A sum of squares for a compass model on an infinite decorated chain of three sites per cell

Each site has a spin ½ with Pauli matrices X, Y, Z, and a string is a product of these. H is the sum of h over all shifts of the site numbers by multiples of 3. Enclose the ground-state energy per cell, e₀, for
  (a) h = −4X₁X₃ − 3X₁X₅ − 3Z₂Z₃ − 2Z₂Z₄ − 4Y₂Y₆
  (b) h = −2X₁X₃ − X₁X₅ − Z₂Z₃ − Y₂Y₄ − Z₂Z₆

Bounds are rounded outwards (lower ones down, upper ones up). Unless stated otherwise, percentages come from the rounded numbers as printed.

(a) Giving each term its own lowest eigenvalue, e₀ ≥ −16. The aim is to write the energy as a constant plus squares A†A, whose means cannot be negative. H is unchanged by shifts. Average the ground state over them, and write ≃ between operators that then have equal means. In A†A, two strings with real coefficients leave a cross term only if they commute, and a relative factor i reverses that. Take
  A₁ = 6 − 5Y₂Y₆ − 5X₄X₆ − 2iZ₂Y₄X₆ − 2iX₁Y₅Z₆ + 2iX₂Z₄Y₆
    A₁†A₁ = 98 − 60Y₂Y₆ − 60X₄X₆ − 20X₁Y₂Y₅X₆ − 40Z₂Z₄ + 20X₁X₄Y₅Y₆ ≃ 98 − 60Y₂Y₆ − 60X₁X₃ − 20X₁Y₂Y₅X₆ − 40Z₂Z₄ + 20X₁X₄Y₅Y₆
  A₂ = 6Z₅ − 5Z₆ − 5iX₁Y₅ − 2iY₂X₆ + 2iX₄Y₆
    A₂†A₂ = 94 − 60Z₅Z₆ − 60X₁X₅ − 20Y₂Y₆ − 20X₄X₆ + 20X₁Y₂Y₅X₆ − 20X₁X₄Y₅Y₆ ≃ 94 − 60Z₂Z₃ − 60X₁X₅ − 20Y₂Y₆ − 20X₁X₃ + 20X₁Y₂Y₅X₆ − 20X₁X₄Y₅Y₆
Let W = A₁†A₁ + A₂†A₂, and compare it with the energy term by term:
operator | coefficient in W | in 20h
X₁X₃ | −60 − 20 = −80 | −80
X₁X₅ | −60 | −60
Z₂Z₃ | −60 | −60
Z₂Z₄ | −40 | −40
Y₂Y₆ | −60 − 20 = −80 | −80
X₁Y₂Y₅X₆ | −20 + 20 = 0 | 0
X₁X₄Y₅Y₆ | 20 − 20 = 0 | 0
1 | 98 + 94 = 192 | 0
So 20h ≃ W − 192. As ⟨W⟩ ≥ 0, e₀ ≥ −48/5 = −9.6.

For an upper bound, start from the uniform mixture with X₁X₃ = X₁X₅ = 1, repeated every three sites. With c = cos θ and s = sin θ, U = exp(iθG/2) has U†PU = cP + i·sPG if P anticommutes with G. Apply U, with all its repeats, in turn for
  G = Y₂X₄Z₆, c₁ = 15/17, s₁ = −8/17
  G = X₁Y₅Z₆, c₂ = 24/25, s₂ = 7/25
  G = Z₂Y₄X₆, c₃ = 40/41, s₃ = 9/41
Only products of the fixed strings have nonzero means in the starting state, so ⟨X₁X₃⟩ = c₁c₂c₃ = 576/697, ⟨X₁X₅⟩ = c₁c₂c₃² = 23040/28577, ⟨Z₂Z₃⟩ = c₁s₂c₃ = 168/697, ⟨Z₂Z₄⟩ = c₁c₂s₃ = 648/3485, ⟨Y₂Y₆⟩ = −s₁c₂ = 192/425. This gives ⟨h⟩ = −4·(576/697) − 3·(23040/28577) − 3·(168/697) − 2·(648/3485) − 4·(192/425) ≤ −8.6263.

Hence −9.6 ≤ e₀ ≤ −8.6263, a gap of 11% of the trial energy's depth below the spectrum's mean (at 0). A ring of 12 sites gives −8.772 (uncertified). Of the unrounded lower bound's slack in that ring, in shares rounded to add up, the squares in turn hold 46%, 54%.

(b) Term by term, e₀ ≥ −6. Average as before. Take
  A₁ = 6 − 2Y₂Y₄ − 3Z₂Z₆ − 6X₄X₆ − 2iX₄Z₅Y₆
    A₁†A₁ = 89 − 24Y₂Y₄ − 36Z₂Z₆ − 72X₄X₆ + 8Y₂Z₄Z₅Y₆ + 12Z₂X₄Z₅X₆ − 24Z₅Z₆ ≃ 89 − 24Y₂Y₄ − 36Z₂Z₆ − 72X₁X₃ + 8Y₂Z₄Z₅Y₆ + 12Z₂X₄Z₅X₆ − 24Z₂Z₃
  A₂ = 3 − 10Z₅Z₆ − 2iY₂Z₄X₆ + 9iX₁Y₅Z₆ + 3iZ₂X₄Y₆ − 3iX₅Z₆Y₇
    A₂†A₂ = 212 − 60Z₅Z₆ − 40Y₂Z₄Z₅Y₆ − 180X₁X₅ − 60Z₂X₄Z₅X₆ − 60Y₅Y₇ ≃ 212 − 60Z₂Z₃ − 40Y₂Z₄Z₅Y₆ − 180X₁X₅ − 60Z₂X₄Z₅X₆ − 60Y₂Y₄
Let W = 5A₁†A₁ + A₂†A₂:
operator | in W | in 180h
X₁X₃ | 5·(−72) = −360 | −360
X₁X₅ | −180 | −180
Z₂Z₃ | 5·(−24) − 60 = −180 | −180
Y₂Y₄ | 5·(−24) − 60 = −180 | −180
Z₂Z₆ | 5·(−36) = −180 | −180
Y₂Z₄Z₅Y₆ | 5·8 − 40 = 0 | 0
Z₂X₄Z₅X₆ | 5·12 − 60 = 0 | 0
1 | 5·89 + 212 = 657 | 0
So 180h ≃ W − 657. Thus e₀ ≥ −3.65.

For an upper bound, start from the uniform mixture with X₁X₃ = X₁X₅ = 1, repeated every three sites. Apply U, with all its repeats, in turn for
  G = X₁Y₅Z₆, c₁ = 24/25, s₁ = 7/25
  G = X₁Y₅Z₉, c₂ = 24/25, s₂ = 7/25
  G = Y₂Z₄X₆, c₃ = 40/41, s₃ = −9/41
Then ⟨X₁X₃⟩ = c₁c₂c₃ = 4608/5125, ⟨X₁X₅⟩ = c₁c₂c₃² = 36864/42025, ⟨Z₂Z₃⟩ = s₁c₂c₃² = 10752/42025, ⟨Y₂Y₄⟩ = −c₁c₂s₃ = 5184/25625, ⟨Z₂Z₆⟩ = c₁s₂ = 168/625. This gives ⟨h⟩ = −2·(4608/5125) − 36864/42025 − 10752/42025 − 5184/25625 − 168/625 ≤ −3.4023.

Hence −3.65 ≤ e₀ ≤ −3.4023, a gap of 7.3% of the trial energy's depth below the spectrum's mean (at 0). A ring of 12 sites gives −3.484. The squares hold 30%, 70%.